H₄³⁺ as a zigzag: a lower bound from the local energy of a combination of Slater functions

An electron moves around these fixed nuclei, with positions (x, y, z) in bohr:
  1: charge 1 at (1.75, 0.6, 0)
  2: charge 1 at (0.7, −0.35, 0)
  3: charge 1 at (−0.7, 0.35, 0)
  4: charge 1 at (−1.75, −0.6, 0)
E is the ground-state energy. In atomic units, without the constant repulsion between the nuclei, H = −∇²/2 + V, where V is the sum over the nuclei of −(charge)/(distance from the nucleus). Write Δ for ∇².
A variational calculation with many Gaussians gives E ≈ −2.3488 (computed). The task is to prove a lower bound without a basis set.

Terms that are alike share a coefficient, and are written as sums:
  Σ is over all the nuclei
  Σ_A is over nuclei 1 and 4
  Σ_B is over nuclei 2 and 3
  Σ_K is over the pairs (1, 2) and (4, 3), 1.4 apart
  Σ_L is over the pair (2, 3), 1.6 apart
Inside a sum, a is the electron's distance from the first nucleus and b from the second. So |∇a| = 1 and Δa = 2/a, and c = ∇a·∇b is the cosine of the angle between the directions to the two nuclei. Also r² = x² + y² + z².

For a positive function P, which may have cusps but no kink across a surface, the local energy of φ = P is
  W = Hφ/φ = V − ΔP/(2P).
For any state ψ, integration by parts gives ⟨ψ|H − W|ψ⟩ = ∫|∇ψ − ψ∇φ/φ|²/2 ≥ 0, so E ≥ inf W (Barta's inequality). If P is a linear combination of fixed functions, W ≥ a given bound is one linear constraint on the coefficients for each point, so the best bound comes from linear programs, and needs no integrals. Only a few constraints are active. Adding a multiple of f to P changes W at the rate ((V − W)f − Δf/2)/P. The sum of these rates, weighted by the active constraints' Lagrange multipliers, is the rate at which the best bound starts to change, so it gives the coefficient's sign. The exception is an f that outgrows P far away, as a negative coefficient would then make P negative. Limits are for ε → 0⁺. Where W diverges, the constraint is that its leading coefficient is not negative, and the rates are those of that coefficient. The rates use the printed coefficients. Multipliers and optimized values are only computed. The multipliers add up to 1, apart from those where W diverges, and negligible ones are left out. “Proved” means that P > 0 and W ≥ the bound were verified for all configurations by interval arithmetic on boxes, with 1/r as a coordinate far away, and with each pole bounded through its coefficient. Proved bounds are rounded down, and the gaps and their percentages come from the bounds and E as printed.

Far away, W tends to −k²/2 if P falls off as exp(−kr), so the bound can only approach E if k ≤ √(−2E) ≈ 2.17. Start with equal orbitals on all the nuclei, P = Σ(exp(−1.9a)). At a nucleus, W has a pole with coefficient 1.9/P minus the charge. For one nucleus of each kind:
  nucleus 1: P ≈ 1.078, coefficient 0.763
  nucleus 2: P ≈ 1.128, coefficient 0.684
No pole is negative, and E ≥ −3.18 is proved, which leaves a gap of 0.83 to the computed E. W is lowest at (0, 0, 0), 0.78 from nuclei 2 and 3, which is constraint (1).

Each new term comes from a scan of simple ones, with exponents and constants sized from the variational calculation. Every candidate in turn is added, with all the coefficients roughly optimized, and is set aside if that fails or makes them very large. One of the rest is picked by how close its bound comes to the computed E, with a penalty for a long formula. The other candidates shown are sampled afterwards, favouring those that gain, but leaving out any that beat it or nearly tie. Pairs of the candidates shown are tried too, though some may be skipped. A pair is kept only if it looks clearly better than those tried that include the term picked and have no tiny coefficient. The search also tries dropping a term that it added earlier. These tries are reported only when they are adopted.

Round 1. About 80 candidates are tried for a term βf, including these:
  f = Σ_B(a² exp(−3a)), Δf = Σ_B((6 − 18a + 9a²) exp(−3a)).
  f = Σ_A(exp(−1.9a)/(3 + a)), Δf = Σ_A((−3.8/(a(3 + a)) + 3.61/(3 + a) − 2/(a(3 + a)²) + 3.8/(3 + a)² + 2/(3 + a)³) exp(−1.9a)).
  f = exp(−3√(3 + r²)), Δf = (9r²/(3 + r²) + 3r²/((3 + r²)√(3 + r²)) − 9/√(3 + r²)) exp(−3√(3 + r²)).
  f = Σ_B(a exp(−1.9a)), Δf = Σ_B((2/a − 7.6 + 3.61a) exp(−1.9a)). It outgrows P far away, so β ≥ 0.
  f = Σ_K(exp(−1.9b)/(1 + a)), Δf = Σ_K((−3.8/(b(1 + a)) + 3.61/(1 + a) − 2/(a(1 + a)²) + 3.8c/(1 + a)² + 2/(1 + a)³) exp(−1.9b)).
  f = Σ_A(exp(−1.9a)), Δf = Σ_A((3.61 − 3.8/a) exp(−1.9a)).
  f = Σ_K(exp(−1.52a − 0.38b)), Δf = Σ_K((−3.04/a − 0.76/b + 0.1444(17 + 8c)) exp(−1.52a − 0.38b)).
With all the coefficients optimized again:
  f | rate at (1) | best β | bound
  Σ_B(a² exp(−3a)) | 0.38 | 1.6 | −2.79
  Σ_A(exp(−1.9a)/(3 + a)) | −0.037 | −2.0 | −3.10
  exp(−3√(3 + r²)) | 0.023 | 43 | −2.95
  Σ_B(a exp(−1.9a)) | 0.66 | 0.71 | −2.86
  Σ_K(exp(−1.9b)/(1 + a)) | −0.074 | −0.41 | −3.15
  Σ_A(exp(−1.9a)) | −0.14 | −0.64 | −3.09
  Σ_K(exp(−1.52a − 0.38b)) | −0.14 | −0.19 | −3.16
Keep Σ_B(a² exp(−3a)), so that P = Σ(exp(−1.9a)) + β Σ_B(a² exp(−3a)).
With β = 1.6, E ≥ −2.8 is proved, which leaves a gap of 0.45.
At the optimum, the active constraints are:
  (1) (0.76, 0.68, 0), 0.99 from nucleus 1: multiplier 0.73
  (2) (−0.51, 0.05, 0), 0.36 from nucleus 3: multiplier 0.27

Round 2. About 80 candidates are tried for a term γf, including these:
  f = Σ_L(exp(−1.9a − 0.95b) + exp(−0.95a − 1.9b)), Δf = Σ_L((−3.8/a − 1.9/b + 0.9025(5 + 4c)) exp(−1.9a − 0.95b) + (−1.9/a − 3.8/b + 0.9025(5 + 4c)) exp(−0.95a − 1.9b)).
  f = z² exp(−3√(1 + r²)), Δf = (2 + 9r²z²/(1 + r²) + 3r²z²/((1 + r²)√(1 + r²)) − 21z²/√(1 + r²)) exp(−3√(1 + r²)).
  f = Σ_A(exp(−1.9a)/(1 + a)), Δf = Σ_A((−3.8/(a(1 + a)) + 3.61/(1 + a) − 2/(a(1 + a)²) + 3.8/(1 + a)² + 2/(1 + a)³) exp(−1.9a)).
  f = Σ_B(a² exp(−6a)), Δf = Σ_B((6 − 36a + 36a²) exp(−6a)).
With all the coefficients optimized again:
  f | rates at (1), (2) | weighted sum | best γ | bound
  Σ_L(exp(−1.9a − 0.95b) + exp(−0.95a − 1.9b)) | −0.071, 0.73 | 0.15 | 0.14 | −2.78
  z² exp(−3√(1 + r²)) | −0.029, −0.043 | −0.033 | −1.1 | −2.76
  Σ_A(exp(−1.9a)/(1 + a)) | −0.13, −0.13 | −0.13 | −0.41 | −2.74
  Σ_B(a² exp(−6a)) | −0.021, 0.12 | 0.017 | no gain (meaning under about 1% of what is left to gain)
Keep Σ_A(exp(−1.9a)/(1 + a)), so that P = Σ(exp(−1.9a)) + β Σ_B(a² exp(−3a)) + γ Σ_A(exp(−1.9a)/(1 + a)).
With γ = −0.4 and β = 1.5, E ≥ −2.75 is proved, which leaves a gap of 0.40.
At the optimum, the active constraints are:
  (1) (−0.7, −0.8, 0), 1.1 from nucleus 4: multiplier 0.68
  (2) (−0.4, 0.1, 0), 0.39 from nucleus 3: multiplier 0.32
  (3) (ε − 1.75, −0.6, 0), on nucleus 4: the coefficient of 1/ε in W, multiplier 0.051

Round 3. About 80 candidates are tried for a term δf, including these:
  f = Σ_B(a² exp(−1.9a)), Δf = Σ_B((6 − 11.4a + 3.61a²) exp(−1.9a)). It outgrows P far away, so δ ≥ 0.
  f = x² exp(−3√(1 + r²)), Δf = (2 + 9r²x²/(1 + r²) + 3r²x²/((1 + r²)√(1 + r²)) − 21x²/√(1 + r²)) exp(−3√(1 + r²)).
  f = z² exp(−1.9√(1 + r²))/(1 + r²), Δf = (2/(1 + r²) − 13.3z²/((1 + r²)√(1 + r²)) − 14z²/(1 + r²)² + 3.61r²z²/(1 + r²)² + 9.5r²z²/((1 + r²)²√(1 + r²)) + 8r²z²/(1 + r²)³) exp(−1.9√(1 + r²)).
  f = Σ_B(a² exp(−6a)).
With all the coefficients optimized again:
  f | rates at (1), (2), (3) | weighted sum | best δ | bound
  Σ_B(a² exp(−1.9a)) | 0.504, −0.993, −0.270 | 0.011 | no gain
  x² exp(−3√(1 + r²)) | 0.034, 0.0066, −0.0078 | 0.025 | 0.15 | −2.73
  z² exp(−1.9√(1 + r²))/(1 + r²) | −0.076, −0.14, 0 | −0.096 | −0.36 | −2.70
  Σ_B(a² exp(−6a)) | −0.022, 0.12, −0.00058 | 0.023 | 0.53 | −2.73
Keep z² exp(−1.9√(1 + r²))/(1 + r²), so that P = Σ(exp(−1.9a)) + β Σ_B(a² exp(−3a)) + γ Σ_A(exp(−1.9a)/(1 + a)) + δz² exp(−1.9√(1 + r²))/(1 + r²).
With δ = −0.36, γ = −0.4 and β = 1.6, E ≥ −2.71 is proved, which leaves a gap of 0.36.
At the optimum, the active constraints are:
  (1) (−0.7, −0.8, 0), 1.1 from nucleus 4: multiplier 0.59
  (2) (0, 0, 2.2), 2.3 from nuclei 2 and 3: multiplier 0.26
  (3) (0.49, −0.07, 0), 0.35 from nucleus 2: multiplier 0.15
  (4) (ε − 1.75, −0.6, 0), on nucleus 4: the coefficient of 1/ε in W, multiplier 0.044

Round 4. So far k = 1.9. Try other values in P = Σ(exp(−ka)) + β Σ_B(a² exp(−3a)) + γ Σ_A(exp(−ka)/(1 + a)) + δz² exp(−k√(1 + r²))/(1 + r²), optimizing the coefficients for each:
  k = 1.5: −2.799
  k = 1.7: −2.723
  k = 1.8: −2.698
  k = 1.9: −2.705
  k = 2: −2.760
  k = 2.1: −2.847
Keep k = 1.8, so that P = Σ(exp(−1.8a)) + β Σ_B(a² exp(−3a)) + γ Σ_A(exp(−1.8a)/(1 + a)) + δz² exp(−1.8√(1 + r²))/(1 + r²).
With δ = −0.3, γ = −0.37 and β = 1.3, E ≥ −2.71 is proved, which leaves a gap of 0.36.
At the optimum, the active constraints are:
  (1) (−0.46, 0.05, 0), 0.38 from nucleus 3: multiplier 0.42
  (2) (0, 0, 0.48), 0.92 from nuclei 2 and 3: multiplier 0.35
  (3) (0.8, 0.5, 0), 0.86 from nucleus 2: multiplier 0.23
  (4) (ε − 1.75, −0.6, 0), on nucleus 4: the coefficient of 1/ε in W, multiplier 0.049

Round 5. About 70 candidates are tried for a term ηf, including these:
  f = Σ_L(exp(−0.9a − 0.9b)), Δf = Σ_L((−1.8/a − 1.8/b + 1.62(1 + c)) exp(−0.9a − 0.9b)).
  f = Σ_B(a exp(−6a)), Δf = Σ_B((2/a − 24 + 36a) exp(−6a)).
  f = exp(−1.8√(1 + r²)), Δf = (3.24r²/(1 + r²) + 1.8r²/((1 + r²)√(1 + r²)) − 5.4/√(1 + r²)) exp(−1.8√(1 + r²)).
  f = Σ_L(b² exp(−1.8a) + a² exp(−1.8b)), Δf = Σ_L((6 − 3.6b²/a + 3.24b² − 7.2bc) exp(−1.8a) + (6 − 3.6a²/b + 3.24a² − 7.2ac) exp(−1.8b)). It outgrows P far away, so η ≥ 0.
  f = Σ_B(exp(−1.8a)), Δf = Σ_B((3.24 − 3.6/a) exp(−1.8a)).
  f = x² exp(−1.8√(3 + r²))/(3 + r²), Δf = (2/(3 + r²) − 12.6x²/((3 + r²)√(3 + r²)) − 14x²/(3 + r²)² + 3.24r²x²/(3 + r²)² + 9r²x²/((3 + r²)²√(3 + r²)) + 8r²x²/(3 + r²)³) exp(−1.8√(3 + r²)).
  f = Σ_L(exp(−1.8b)/(3 + a) + exp(−1.8a)/(3 + b)), Δf = Σ_L((−3.6/(a(3 + b)) + 3.24/(3 + b) − 2/(b(3 + b)²) + 3.6c/(3 + b)² + 2/(3 + b)³) exp(−1.8a) + (−3.6/(b(3 + a)) + 3.24/(3 + a) − 2/(a(3 + a)²) + 3.6c/(3 + a)² + 2/(3 + a)³) exp(−1.8b)).
With all the coefficients optimized again:
  f | rates at (1), (2), (3), (4) | weighted sum | best η | bound
  Σ_L(exp(−0.9a − 0.9b)) | 0.32, 0.33, 0.028, −0.040 | 0.25 | 0.18 | −2.686
  Σ_B(a exp(−6a)) | 0.21, −0.087, −0.059, −0.00038 | 0.044 | 0.62 | −2.676
  exp(−1.8√(1 + r²)) | 0.028, 0.35, 0.056, −0.030 | 0.15 | 0.18 | −2.690
  Σ_L(b² exp(−1.8a) + a² exp(−1.8b)) | −3.7, −3.1, −1.2, −0.65 | −2.9 | no gain
  Σ_B(exp(−1.8a)) | 0.48, −0.12, −0.14, −0.12 | 0.12 | 0.15 | −2.689
  x² exp(−1.8√(3 + r²))/(3 + r²) | −0.0041, −0.021, 0.016, −0.0065 | −0.0057 | no gain
  Σ_L(exp(−1.8b)/(3 + a) + exp(−1.8a)/(3 + b)) | 0.22, 0.041, −0.030, −0.022 | 0.099 | 0.55 | −2.683
Some of their pairs, including the one that looked best, as ηf + ζg:
  f | g | best η, ζ | bound
  Σ_L(exp(−0.9a − 0.9b)) | Σ_B(exp(−1.8a)) | 0.18, 0.048 | −2.68
  exp(−1.8√(1 + r²)) | x² exp(−1.8√(3 + r²))/(3 + r²) | 2.1, 17 | −2.62
  Σ_B(exp(−1.8a)) | Σ_L(exp(−1.8b)/(3 + a) + exp(−1.8a)/(3 + b)) | −0.067, 0.59 | −2.68
  Σ_B(a exp(−6a)) | Σ_L(exp(−1.8b)/(3 + a) + exp(−1.8a)/(3 + b)) | 0.64, 0.17 | −2.67
Keep exp(−1.8√(1 + r²)) and x² exp(−1.8√(3 + r²))/(3 + r²), so that P = Σ(exp(−1.8a)) + β Σ_B(a² exp(−3a)) + γ Σ_A(exp(−1.8a)/(1 + a)) + δz² exp(−1.8√(1 + r²))/(1 + r²) + η exp(−1.8√(1 + r²)) + ζx² exp(−1.8√(3 + r²))/(3 + r²).
With ζ = 20, η = 2.5, δ = −0.07, γ = −0.29 and β = 0.4, E ≥ −2.64 is proved, which leaves a gap of 0.29.

Round 6. The term z² exp(−1.8√(1 + r²))/(1 + r²) now adds little, as the others alone can reach −2.626.
Drop it, so that P = Σ(exp(−1.8a)) + β Σ_B(a² exp(−3a)) + γ Σ_A(exp(−1.8a)/(1 + a)) + η exp(−1.8√(1 + r²)) + ζx² exp(−1.8√(3 + r²))/(3 + r²).
With ζ = 20, η = 2.5, γ = −0.2 and β = 0.42, E ≥ −2.64 is proved, which leaves a gap of 0.29.
At the optimum, the active constraints are:
  (1) (1.26, 0.27, 0), 0.59 from nucleus 1: multiplier 0.5
  (2) (0.2, 1.1, 0), 1.2 from nucleus 3: multiplier 0.34
  (3) (−0.5, 0.1, 0), 0.32 from nucleus 3: multiplier 0.16
  (4) (ε − 1.75, −0.6, 0), on nucleus 4: the coefficient of 1/ε in W, multiplier 0.031

Round 7. About 70 candidates are tried for a term δf, including these:
  f = Σ_K(exp(−1.8a − 0.9b)), Δf = Σ_K((−3.6/a − 1.8/b + 4.05 + 3.24c) exp(−1.8a − 0.9b)).
  f = Σ_K(exp(−1.44a − 0.36b)), Δf = Σ_K((−2.88/a − 0.72/b + 0.1296(17 + 8c)) exp(−1.44a − 0.36b)).
  f = Σ_K((a + b)² exp(−0.9a − 0.9b)), Δf = Σ_K((4(a + b)/a − 1.8(a + b)²/a + 4(a + b)/b − 1.8(a + b)²/b + 4(1 + c) − 7.2(1 + c)(a + b) + 1.62(1 + c)(a + b)²) exp(−0.9a − 0.9b)). It outgrows P far away, so δ ≥ 0.
  f = x² exp(−1.8√(1 + r²))/(1 + r²), Δf = (2/(1 + r²) − 12.6x²/((1 + r²)√(1 + r²)) − 14x²/(1 + r²)² + 3.24r²x²/(1 + r²)² + 9r²x²/((1 + r²)²√(1 + r²)) + 8r²x²/(1 + r²)³) exp(−1.8√(1 + r²)).
  f = z² exp(−3√(1 + r²)).
With all the coefficients optimized again:
  f | rates at (1), (2), (3), (4) | weighted sum | best δ | bound
  Σ_K(exp(−1.8a − 0.9b)) | 0.49, −0.051, −0.049, 0.17 | 0.23 | 1.4 | −2.512
  Σ_K(exp(−1.44a − 0.36b)) | 0.42, −0.043, −0.20, 0.15 | 0.17 | 0.29 | −2.602
  Σ_K((a + b)² exp(−0.9a − 0.9b)) | −2.0, 1.5, −2.3, −1.1 | −0.89 | no gain
  x² exp(−1.8√(1 + r²))/(1 + r²) | 0.041, −0.057, 0.066, −0.017 | 0.011 | 0.98 | −2.619
  z² exp(−3√(1 + r²)) | −0.0087, −0.025, −0.030, 0 | −0.018 | no gain
Keep Σ_K(exp(−1.8a − 0.9b)), so that P = Σ(exp(−1.8a)) + β Σ_B(a² exp(−3a)) + γ Σ_A(exp(−1.8a)/(1 + a)) + η exp(−1.8√(1 + r²)) + ζx² exp(−1.8√(3 + r²))/(3 + r²) + δ Σ_K(exp(−1.8a − 0.9b)).
With δ = 1.4, ζ = 12, η = 4.8, γ = −0.48 and β = −0.5, E ≥ −2.514 is proved, which leaves a gap of 0.17.
At the optimum, the active constraints are:
  (1) (0.84, 0.05, 0.44), 0.61 from nucleus 2: multiplier 0.5
  (2) (0, 1.3, 0), 1.2 from nucleus 3: multiplier 0.3
  (3) (0.49, −0.15, 0), 0.29 from nucleus 2: multiplier 0.16
  (4) (0.8, 0.9, 0), 1.0 from nucleus 1: multiplier 0.04
  (5) (ε − 1.75, −0.6, 0), on nucleus 4: the coefficient of 1/ε in W, multiplier 0.051

Round 8. About 70 candidates are tried for a term κf, including these:
  f = Σ_L(exp(−1.8b)/(3 + a) + exp(−1.8a)/(3 + b)).
  f = Σ_K((b² − a²) exp(−6b)), Δf = Σ_K((12a²/b − 36b − 36a² + 24ac + 36b²) exp(−6b)).
  f = Σ_L(ab exp(−3a − 3b)), Δf = Σ_L((2a/b + 2b/a − 6a(2 + c) − 6b(2 + c) + 2c + 18ab(1 + c)) exp(−3a − 3b)).
  f = Σ_K(exp(−0.36a − 1.44b)), Δf = Σ_K((−0.72/a − 2.88/b + 0.1296(17 + 8c)) exp(−0.36a − 1.44b)).
  f = Σ_A(a exp(−1.8a)), Δf = Σ_A((2/a − 7.2 + 3.24a) exp(−1.8a)). It outgrows P far away, so κ ≥ 0.
  f = Σ_K(exp(−0.9a − 0.9b)), Δf = Σ_K((−1.8/a − 1.8/b + 1.62(1 + c)) exp(−0.9a − 0.9b)).
  f = Σ_K((a² − b²) exp(−6a)), Δf = Σ_K((−36a + 12b²/a + 36a² − 36b² + 24bc) exp(−6a)).
With all the coefficients optimized again:
  f | rates at (1), (2), (3), (4), (5) | weighted sum | best κ | bound
  Σ_L(exp(−1.8b)/(3 + a) + exp(−1.8a)/(3 + b)) | 0.0046, −0.012, 0.18, −0.033, −0.015 | 0.025 | 1.1 | −2.500
  Σ_K((b² − a²) exp(−6b)) | 0.48, 0.099, −0.10, 0.011, −0.00035 | 0.25 | no gain
  Σ_L(ab exp(−3a − 3b)) | −0.00056, −0.0027, 0.00018, −0.0023, −0.000027 | −0.0012 | no gain
  Σ_K(exp(−0.36a − 1.44b)) | 0.14, −0.037, 0.16, −0.038, −0.079 | 0.079 | 0.16 | −2.506
  Σ_A(a exp(−1.8a)) | −0.060, 0.018, −0.25, 0.17, −0.87 | −0.10 | no gain
  Σ_K(exp(−0.9a − 0.9b)) | 0.098, −0.043, −0.11, 0.049, −0.029 | 0.019 | 0.36 | −2.509
  Σ_K((a² − b²) exp(−6a)) | 0.0023, 0.000043, −0.0019, 0.060, −8.7 | −0.44 | −0.090 | −2.487
Keep Σ_K((a² − b²) exp(−6a)), so that P = Σ(exp(−1.8a)) + β Σ_B(a² exp(−3a)) + γ Σ_A(exp(−1.8a)/(1 + a)) + η exp(−1.8√(1 + r²)) + ζx² exp(−1.8√(3 + r²))/(3 + r²) + δ Σ_K(exp(−1.8a − 0.9b)) + κ Σ_K((a² − b²) exp(−6a)).
With κ = −0.09, δ = 1.4, ζ = 11, η = 5, γ = −0.82 and β = −0.51, E ≥ −2.491 is proved, which leaves a gap of 0.14.

In all, P = Σ(exp(−1.8a)) − 0.51 Σ_B(a² exp(−3a)) − 0.82 Σ_A(exp(−1.8a)/(1 + a)) + 5 exp(−1.8√(1 + r²)) + 11x² exp(−1.8√(3 + r²))/(3 + r²) + 1.4 Σ_K(exp(−1.8a − 0.9b)) − 0.09 Σ_K((a² − b²) exp(−6a))
gives E ≥ −2.491. The gap is 6.1% of the binding energy, −E.